Thermal magnetization of the spin-½ transverse-field Ising antiferromagnet on the dual bow-tie lattice at T = 4

The infinite dual bow-tie lattice has sites A, B and C in each cell (x,y). The bonds are A–B, A–B(1,0), A–C(0,−1), B–C, B–C(−1,0) and their translates, where a bare letter means cell 0. Each site has Pauli matrices X, Y, Z, and H is the sum of XᵢXⱼ over bonds and −3 Zᵢ over sites. Bound ⟨Z₁⟩, where spin 1 is on A, in any equilibrium state at temperature T = 4 that has all of H's symmetries.

Bounds are rounded outwards (lower ones down, upper ones up), unless marked "about". Gaps come from the printed numbers.

In equilibrium no local operator a can lower the free energy, which gives the energy–entropy balance ⟨a†[H,a]⟩/T ≥ ⟨a†a⟩ ln(⟨a†a⟩/⟨aa†⟩). The right side is convex, and so at least its tangent (1 + t)⟨a†a⟩ − c⟨aa†⟩ whenever c ≥ eᵗ.

Number the nearby sites 2 = B, 3 = B(1,0), 4 = C(0,−1), 5 = A(−1,0), 6 = C, 7 = C(−1,0). Then [H, X₁] = −6iY₁ and [H, Z₁] = −2iY₁X₂ − 2iY₁X₃ − 2iY₁X₄, and so on. Symmetry, with complex conjugation, reduces the averages needed below to m₁ = ⟨Z₁⟩, m₂ = ⟨X₁X₂⟩ and m₃ = ⟨X₁X₄⟩. Each inequality is scaled to whole numbers.

For a lower bound:
a = X₁ + iY₁ has ⟨a†a⟩ = 2 − 2m₁, ⟨aa†⟩ = 2 + 2m₁ and ⟨a†[H,a]⟩ = −12 + 12m₁ − 4m₂ − 2m₃, and with t = −1/2, c = 5/8 gives −11 + 21m₁ − 4m₂ − 2m₃ ≥ 0.
As no m exceeds 1 in size, m₁ ≥ 5/21, about 0.238.

For an upper bound:
a = X₁ − iY₁ has ⟨a†a⟩ = 2 + 2m₁, ⟨aa†⟩ = 2 − 2m₁ and ⟨a†[H,a]⟩ = 12 + 12m₁ − 4m₂ − 2m₃, and with t = 2, c = 15/2 gives 24 − 36m₁ − 2m₂ − m₃ ≥ 0.
As no m exceeds 1 in size, m₁ ≤ 3/4.

Imposing this for every a on k connected sites, at 12 equally spaced t up to ±2.2, with stationarity and positive density matrices on k + 1 sites, is a semidefinite program. Gaps are relative to the last interval's midpoint, 0.589.
k | shapes of k sites | unknown averages | m₁ ≥ | m₁ ≤ | gap | time
1 | 2 | 8 | 0.343 | 0.714 | 63% | 0.3 s
2 | 2 | 50 | 0.490 | 0.654 | 28% | 0.2 s
3 | 5 | 340 | 0.535 | 0.643 | 18% | 7 s

At k = 3, the range is [−0.987, 0.987] without the balance inequalities, [0.534, 0.967] with only the negative t, [0.364, 0.643] with only the positive t, and [0.526, 0.649] with four t up to ±1.8. Leaving out stationarity gives [0.506, 0.649]. At other temperatures, with the t spaced to suit, it is [0.180, 0.189] at T = 16, [0.334, 0.368] at T = 8, [0.693, 0.893] at T = 2 and [0.785, 0.968] at T = 1.